Completing the square for He₂H₂⁵⁺ as a piece of the simple cubic lattice

Nuclei 1–4, of charges 1, 2, 2, 1, are fixed at (0,0,0), (0,0,1), (0,1,1) and (1,1,1). An electron in ℝ³, at distances r₁, …, r₄ from them, has H = −½Δ − 1/r₁ − 2/r₂ − 2/r₃ − 1/r₄ in atomic units. We bound its ground energy E from below by an inequality that holds point by point.

Bounds are rounded outwards (lower ones down, upper ones up), and the proved floor on W also leaves a small margin. Gaps, and the percentages of them closed, come from the printed numbers.

For any real vector field F, ‖∇ψ + Fψ‖² ≥ 0 shows that E is at least the infimum of W = V + ½div F − ½|F|², V being H's potential. With unit vectors uᵢ pointing away from the nuclei, div uᵢ = 2/rᵢ. So F = u₁ + 2u₂ + 2u₃ + u₄ cancels V exactly, but reaches |F| = 6 far away and proves only E ≥ −18.

The point group C₂ makes the sites within {1,4} and {2,3} equivalent. The distances are
site | to 1 | to 2 | to 3 | to 4
1 | 0 | 1 | 1.41 | 1.73
2 | 1 | 0 | 1 | 1.41

Keep those cusps but let F = Σ fᵢuᵢ weaken with tᵢ = rᵢ/(rᵢ + 1). Then V + ½div F = Σ [(fᵢ − Zᵢ)/rᵢ + ½uᵢ·∇fᵢ], Zᵢ being the charges. Tuning the coefficients, and then searching among round ones nearby, gives
f₁ = 1 − 0.7t₁ − 1.7t₁² + 0.5t₁t₂ + 0.3t₁t₃ − 0.2t₁t₄,
f₂ = 2 − 3.6t₂ − 3.7t₂² + 2.2t₂t₁ + 4.3t₂t₃ + 1.3t₂t₄,
and the others by symmetry. Far away every t is 1, so Σ fᵢ = 2×(−0.8) + 2×2.5 = 3.4 and W = −5.78. At some nearer points, in floating point, with W from the two rounded columns before it:
point | all tᵢ | all fᵢ | V + ½div F | ½F² | W
centroid | 0.48 0.38 0.38 0.48 | 0.36 1.36 1.36 0.36 | −5.445 | 0.841 | −6.286
midway 1–2 | 0.33 0.33 0.53 0.60 | 0.65 1.65 0.75 0.15 | −4.487 | 1.264 | −5.751
midway 2–3 | 0.53 0.33 0.33 0.53 | 0.24 1.48 1.48 0.24 | −5.766 | 0.047 | −5.813
midway 1–3 | 0.41 0.41 0.41 0.55 | 0.51 1.29 1.34 0.24 | −4.938 | 1.309 | −6.247
midway 1–4 | 0.46 0.46 0.46 0.46 | 0.44 1.21 1.21 0.44 | −4.405 | 1.960 | −6.365
At a nucleus W stays finite, but can depend on the direction of approach: −5.45 ± 0.83 at 1 and −5.71 ± 0.63 at 2. The lowest value that a search finds is −6.547, at the distances 1.2, 1.1, 0.40, 1.2 from the nuclei. Points prove nothing between them, so interval arithmetic covers space, up to symmetry, with about 60000 boxes, and proves W ≥ −6.56 in all of them and beyond. Hence E ≥ −6.56.

W is concave in the coefficients, so tuning them is a convex problem. The proved floors below come from unrounded coefficients, tuned with a penalty on their size and a margin far away to spare boxes; the last column is the optimum without those, on sample points and uncertified. If ten million boxes give no proof, the penalty is raised, and the table counts only the last try. Gaps are measured from the top of −6.204 ≤ E ≤ −6.192, which 12 Sturmian shells give in 1.9 s.
terms in fᵢ | coefficients | E ≥ | gap/(−E) | boxes | time | optimum
tᵢ | 2 | −10.4 | 68% | 3000 | 0.2 s | −10.3
up to tᵢ² | 4 | −8.78 | 42% | 7000 | 0.2 s | −8.68
up to tᵢ⁴ | 8 | −7.3 | 18% | 80000 | 0.5 s | −7.27
up to tᵢ², tᵢtⱼ | 10 | −6.55 | 5.8% | 80000 | 1.2 s | −6.52
up to tᵢ³, tᵢtⱼ | 12 | −6.46 | 4.3% | 300000 | 1.6 s | −6.45
up to tᵢ⁴, tᵢtⱼ, tᵢ²tⱼ, tᵢtⱼ² | 26 | −6.284 | 1.5% | 800000 | 4.0 s | −6.281

From the optimum −8.68, two more powers of tᵢ close 57% of the gap, and the products tᵢtⱼ instead close 87%. Leaving out one product and its symmetric partners lowers the optimum −6.52 to −6.95 for t₂t₃ (1 apart) and −6.69 for t₁t₂ (1 apart), but widens the fourth row's optimal gap by under a fifth for t₁t₃ (1.41 apart) or t₁t₄ (1.73 apart).